Free energy of the spin-½ Kitaev–Heisenberg model on the hyperhoneycomb lattice at T = 8

The infinite hyperhoneycomb lattice has sites A, B, C and D in each cell (x,y,z). With a bare letter meaning cell 0, the bonds of type 1 are the translates of A–B and C–D; those of type 2 are the translates of A–B(0,−1,0) and C–D(−1,0,0); those of type 3 are the translates of A–D(0,0,−1) and B–C. Each site has Pauli matrices X, Y, Z, and H is the sum of −5 XᵢXⱼ − YᵢYⱼ − ZᵢZⱼ over bonds of type 1, −XᵢXⱼ − 5 YᵢYⱼ − ZᵢZⱼ over bonds of type 2 and −XᵢXⱼ − YᵢYⱼ − 5 ZᵢZⱼ over bonds of type 3. Bound f = −T ln tr e^(−H/T) per site.

Bounds are rounded outwards (lower ones down, upper ones up). Gaps and their scale Δ come from the printed numbers, and Δ is rounded up.

Cover the lattice with copies of a tile of N sites. The product of their Gibbs states gives Nf ≤ −T ln tr e^(−H_tile/T) + ⟨cut bonds⟩ (Gibbs–Bogoliubov). For a lower bound, put bonds related by H's symmetries in one class, and divide each coupling in the tile by the share of its class that the tiles keep. H is then the mean of that tiling's symmetric images, and as f is concave in H, Nf is at least the scaled tile's free energy.

The tile 1 = A, 2 = B, 3 = C, 4 = D has these levels.
even number of ↓: the characteristic polynomial has the factor E⁴ − 270E² − 360E + 13941, and the levels are −11.831, −10.678, −7, −3, 5 − 2√2, 7.214, 5 + 2√2, 15.295
odd number of ↓: −1 − 2√29, 1 − 2√34, −1 − 2√5, 1 − 2√10, −1 + 2√5, 1 + 2√10, −1 + 2√29, 1 + 2√34
With them unrounded, the trace is e^(1.48) + e^(1.47) + e^(1.33) + e^(1.33) + e^(7/8) + … ≈ 27.3552, and the cut bonds average zero, so f ≤ −6.6178. Scaling 1–2, 2–3, 3–4 by 2 makes the trace e^(2.96) + e^(2.94) + e^(2.67) + e^(2.67) + e^(7/4) + … ≈ 84.23, so f ≥ −8.8672.

These are the bounds from the most compact tiles found, with times that leave out that search.
N | bonds kept | f ≥ | f ≤ | time
4 | 3 of 6 | −8.8672 | −6.6178 | 0.01 s
8 | 7 of 12 | −8.4454 | −6.7624 | 0.04 s

Now order the sites by z, then y, then x, then letter. Give each a shield, a few earlier sites, and let h be its bonds to earlier sites. By strong subadditivity, f is at least the mean over sites of ⟨h⟩ − T[S(site and shield) − S(shield)]. Each term alone is at least −T ln λmax(R), where R is e^(−h/T) traced over the site.
A has the earlier neighbours B(0,−1,0), D(0,0,−1), and R has eigenvalues 2.568, 2.895 (×2), 3.136. Its shield then grows by D(−1,0,0), D(0,1,−1).
B has the earlier neighbour A, and R = 2.420. Its shield then grows by D(−1,0,0), D(0,1,−1), D(0,2,−1).
C has the earlier neighbours B, D(−1,0,0), and R has eigenvalues 2.568, 2.895 (×2), 3.136. Its shield then grows by D(0,−1,0), D(1,1,−1).
D has the earlier neighbour C, and R = 2.420. Its shield then grows by D(0,−1,0), D(1,1,−1), B(1,−1,0).
So −2 ln(3.136 × 2.420 × 3.136 × 2.420) gives f ≥ −8.11. The Markov entropy decomposition instead minimizes that mean over density matrices that agree wherever their images under H's symmetries overlap, with shields grown to k sites. Its gap to the best tiling's f ≤ −6.7624 is given relative to Δ = 2.21, the most that the best lower bound lets f lie below −T ln 2.
k | unknown averages | f ≥ | gap/Δ | time
1 | 8 | −7.7941 | 47% | 0.1 s
2 | 15 | −7.7622 | 45% | 0.1 s
3 | 119 | −7.7532 | 45% | 0.2 s
4 | 469 | −7.7527 | 45% | 0.7 s

These are some uncertified averages in the density matrices that attain those bounds, with a dash where none of them holds the sites.
average | k = 1 | k = 2 | k = 4
⟨XX⟩ on A, B | 0.512 | 0.515 | 0.516
⟨YY⟩ on A, B | 0.047 | 0.054 | 0.053
⟨ZZ⟩ on A, B | 0.105 | 0.070 | 0.059
⟨XX⟩ on A, D(0,0,−1) | 0.096 | 0.065 | 0.055
⟨ZZ⟩ on A, D(0,0,−1) | 0.481 | 0.486 | 0.485
⟨XX⟩ on B(0,−1,0), D(0,0,−1) | 0.034 | 0.042 | 0.008
⟨XX⟩ on A, D(−1,0,0) | – | 0.078 | 0.004
⟨XX⟩ on D, D(0,−1,0) | – | 0 | 0.001
⟨XX⟩ on C, D(0,−1,0) | – | 0 | 0.0004

For comparison, the high-temperature series −T ln 2 − (81/4)T⁻¹ + (15/2)T⁻² + (3339/8)T⁻³ is no bound. It is set beside the bounds on f here.
T | k = 3 ≥ | tiles ≤ | series
32 | −22.803 | −22.541 | −22.793
16 | −12.297 | −11.780 | −12.225
8 | −7.754 | −6.762 | −7.144
4 | −6.269 | −4.605 | −0.845
2 | −5.896 | −3.714 | 42.536